Single positivity conditions for spinless fermions on a square with a triangular roof

The c are fermion operators, and n = c†c. There are N particles. Enclose the lowest eigenvalue E₀ of
  (a) H = 4n₁n₂ + 3n₁n₄ + 4n₁n₅ + 3n₂n₃ + 4n₂n₅ + 3n₃n₄ − (c†₁c₂ + c†₁c₄ + c†₁c₅ + c†₂c₃ + c†₂c₅ + c†₃c₄ + h.c.); N = 3
  (b) H = 2n₁n₂ + 2n₁n₄ + 4n₁n₅ + 2n₂n₃ + 4n₂n₅ + 2n₃n₄ + (c†₁c₂ − c†₁c₄ + c†₁c₅ − c†₂c₃ + c†₂c₅ − c†₃c₄ + h.c.); N = 3

Bounds are rounded outwards (lower ones down, upper ones up). Percentages come from the rounded numbers as printed.

(a) H is unchanged by complex conjugation and the site permutation (1 2)(3 4). Average the ground state over the group that these generate, and write ≃ between operators that then have equal means. Then H ≃ −2c†₁c₂ − 4c†₁c₄ − 4c†₁c₅ − 2c†₃c₄ + 4n₁n₂ + 6n₁n₄ + 8n₁n₅ + 3n₃n₄. The aim is to write this as a constant plus positive multiples of operators P with ⟨P⟩ ≥ 0. Below, |A|² is A†A. The standard conditions D, Q and G are A†A for A made of cc, c†c† and c†c, while T1 and T2 are A†A + AA† for ccc and c†cc.

With inequalities on single sites and bonds, the operators are
  P₁ = Σn − 3 ≃ −3 + 2n₁ + 2n₃ + n₅ (mean 0)
  P₂ = n₁n₂ (D)
  P₃ = (1 − n₁)(1 − n₂) = 1 − n₁ − n₂ + n₁n₂ ≃ 1 − 2n₁ + n₁n₂ (Q)
  P₄ = |n₁(1 − n₂) − c†₁c₂|² = n₁ + n₂ − 2n₁n₂ − (c†₁c₂ + h.c.) ≃ 2n₁ − 2c†₁c₂ − 2n₁n₂
  P₅ = (1 − n₁)(1 − n₄) = 1 − n₁ − n₄ + n₁n₄ ≃ 1 − n₁ − n₃ + n₁n₄ (Q)
  P₆ = |n₁(1 − n₄) − c†₁c₄|² = n₁ + n₄ − 2n₁n₄ − (c†₁c₄ + h.c.) ≃ n₁ + n₃ − 2c†₁c₄ − 2n₁n₄
  P₇ = n₁n₅ (D)
  P₈ = (1 − n₁)(1 − n₅) = 1 − n₁ − n₅ + n₁n₅ (Q)
  P₉ = |n₁(1 − n₅) − c†₁c₅|² = n₁ + n₅ − 2n₁n₅ − (c†₁c₅ + h.c.) ≃ n₁ + n₅ − 2c†₁c₅ − 2n₁n₅
  P₁₀ = (1 − n₃)(1 − n₄) = 1 − n₃ − n₄ + n₃n₄ ≃ 1 − 2n₃ + n₃n₄ (Q)
  P₁₁ = |n₃(1 − n₄) − c†₃c₄|² = n₃ + n₄ − 2n₃n₄ − (c†₃c₄ + h.c.) ≃ 2n₃ − 2c†₃c₄ − 2n₃n₄
Then H ≃ 8P₁ + 5P₂ + P₃ + P₄ + 10P₅ + 2P₆ + 2P₇ + 10P₈ + 2P₉ + 5P₁₀ + P₁₁ − 2, so E₀ ≥ −2.

Allowing triangles too, the new operators are
  P₁₂ = n₁n₄ (D)
  P₁₃ = |c†₁ + c†₂ + 2c†₅|² = 6 − n₁ − n₂ − 4n₅ − (c†₁c₂ + 2c†₁c₅ + 2c†₂c₅ + h.c.) ≃ 6 − 2n₁ − 4n₅ − 2c†₁c₂ − 8c†₁c₅
  P₁₄ = n₁n₂n₅ + (1 − n₁)(1 − n₂)(1 − n₅) = 1 − n₁ − n₂ − n₅ + n₁n₂ + n₁n₅ + n₂n₅ ≃ 1 − 2n₁ − n₅ + n₁n₂ + 2n₁n₅ (T1)
Then 2H ≃ 12P₁ + 2P₂ + P₄ + 12P₅ + 4P₆ + 10P₁₀ + 2P₁₁ + 8P₁₂ + P₁₃ + 8P₁₄, so E₀ ≥ 0.

For an upper bound, take the state (unnormalized; a ket lists its sites' occupations, and its own creation operators stand in the order of those sites):
  |11100⟩ + |11010⟩ − |11001⟩ + 2|10110⟩ − 3|10101⟩ + 2|01110⟩ + 3|01011⟩ + 6|00111⟩ on sites 1, 2, 3, 4 and 5, with ⟨c†₁c₂⟩ = 4/65, ⟨c†₁c₄⟩ = ⟨c†₂c₃⟩ = 23/65, ⟨c†₁c₅⟩ = ⟨c†₂c₅⟩ = 3/13, ⟨c†₃c₄⟩ = 1/65, ⟨n₁n₂⟩ = 3/65, ⟨n₁n₄⟩ = ⟨n₂n₃⟩ = 1/13, ⟨n₁n₅⟩ = ⟨n₂n₅⟩ = 2/13, ⟨n₃n₄⟩ = 44/65
This gives −2·(4/65) − 4·(23/65) − 4·(3/13) − 2·(1/65) = −162/65 from the hopping and 4·(3/65) + 6·(1/13) + 8·(2/13) + 3·(44/65) = 254/65 from the interaction. So ⟨H⟩ = 92/65 ≤ 1.4154.

Hence 0 ≤ E₀ ≤ 1.4154, a gap of 57% of the energy that the trial state gains by hopping (2.492). Numerically (uncertified) E₀ ≈ 1.3762, so the lower bound has 97% of the slack.

(b) Average as before. Then H ≃ 2c†₁c₂ − 4c†₁c₄ + 4c†₁c₅ − 2c†₃c₄ + 2n₁n₂ + 4n₁n₄ + 8n₁n₅ + 2n₃n₄.

With inequalities on single sites and bonds, the operators are
  P₁ = Σn − 3 ≃ −3 + 2n₁ + 2n₃ + n₅ (mean 0)
  P₂ = n₁n₂ (D)
  P₃ = (1 − n₁)(1 − n₂) = 1 − n₁ − n₂ + n₁n₂ ≃ 1 − 2n₁ + n₁n₂ (Q)
  P₄ = |n₁(1 − n₂) + c†₁c₂|² = n₁ + n₂ − 2n₁n₂ + (c†₁c₂ + h.c.) ≃ 2n₁ + 2c†₁c₂ − 2n₁n₂
  P₅ = (1 − n₁)(1 − n₄) = 1 − n₁ − n₄ + n₁n₄ ≃ 1 − n₁ − n₃ + n₁n₄ (Q)
  P₆ = |n₁(1 − n₄) − c†₁c₄|² = n₁ + n₄ − 2n₁n₄ − (c†₁c₄ + h.c.) ≃ n₁ + n₃ − 2c†₁c₄ − 2n₁n₄
  P₇ = n₁n₅ (D)
  P₈ = (1 − n₁)(1 − n₅) = 1 − n₁ − n₅ + n₁n₅ (Q)
  P₉ = |n₁(1 − n₅) + c†₁c₅|² = n₁ + n₅ − 2n₁n₅ + (c†₁c₅ + h.c.) ≃ n₁ + n₅ + 2c†₁c₅ − 2n₁n₅
  P₁₀ = (1 − n₃)(1 − n₄) = 1 − n₃ − n₄ + n₃n₄ ≃ 1 − 2n₃ + n₃n₄ (Q)
  P₁₁ = |n₃(1 − n₄) − c†₃c₄|² = n₃ + n₄ − 2n₃n₄ − (c†₃c₄ + h.c.) ≃ 2n₃ − 2c†₃c₄ − 2n₃n₄
Then H ≃ 6P₁ + 3P₂ + P₃ + P₄ + 8P₅ + 2P₆ + 4P₇ + 8P₈ + 2P₉ + 4P₁₀ + P₁₁ − 3, so E₀ ≥ −3.

Allowing triangles too, the new operators are
  P₁₂ = |c₁ + c₂ + c₅|² = n₁ + n₂ + n₅ + (c†₁c₂ + c†₁c₅ + c†₂c₅ + h.c.) ≃ 2n₁ + n₅ + 2c†₁c₂ + 4c†₁c₅
  P₁₃ = |c†₁ + c†₂ − 2c†₅|² = 6 − n₁ − n₂ − 4n₅ − (c†₁c₂ − 2c†₁c₅ − 2c†₂c₅ + h.c.) ≃ 6 − 2n₁ − 4n₅ − 2c†₁c₂ + 8c†₁c₅
  P₁₄ = |2c₁ + 2c₂ + c₅|² = 4n₁ + 4n₂ + n₅ + (4c†₁c₂ + 2c†₁c₅ + 2c†₂c₅ + h.c.) ≃ 8n₁ + n₅ + 8c†₁c₂ + 8c†₁c₅
  P₁₅ = n₁n₂n₅ + (1 − n₁)(1 − n₂)(1 − n₅) = 1 − n₁ − n₂ − n₅ + n₁n₂ + n₁n₅ + n₂n₅ ≃ 1 − 2n₁ − n₅ + n₁n₂ + 2n₁n₅ (T1)
Then 15H ≃ 90P₁ + 120P₅ + 30P₆ + 60P₈ + 60P₁₀ + 15P₁₁ + 5P₁₂ + 2P₁₃ + 3P₁₄ + 30P₁₅ − 12, so E₀ ≥ −4/5 = −0.8.

For an upper bound, take the state:
  3|11100⟩ + 3|11010⟩ + |11001⟩ + 2|10110⟩ + 4|10101⟩ + 2|10011⟩ + 2|01110⟩ − 2|01101⟩ − 4|01011⟩ − 7|00111⟩ on sites 1, 2, 3, 4 and 5, with ⟨c†₁c₂⟩ = −3/29, ⟨c†₁c₄⟩ = ⟨c†₂c₃⟩ = 19/58, ⟨c†₁c₅⟩ = ⟨c†₂c₅⟩ = −8/29, ⟨c†₃c₄⟩ = 25/116, ⟨n₁n₂⟩ = 19/116, ⟨n₁n₄⟩ = ⟨n₂n₃⟩ = 17/116, ⟨n₁n₅⟩ = ⟨n₂n₅⟩ = 21/116, ⟨n₃n₄⟩ = 57/116
This gives 2·(−3/29) − 4·(19/58) + 4·(−8/29) − 2·(25/116) = −177/58 from the hopping and 2·(19/116) + 4·(17/116) + 8·(21/116) + 2·(57/116) = 97/29 from the interaction. So ⟨H⟩ = 17/58 ≤ 0.2932.

Hence −0.8 ≤ E₀ ≤ 0.2932, a gap of 36% of the energy that the trial state gains by hopping (3.052). Numerically E₀ ≈ 0.2883, so the lower bound has over 99% of the slack.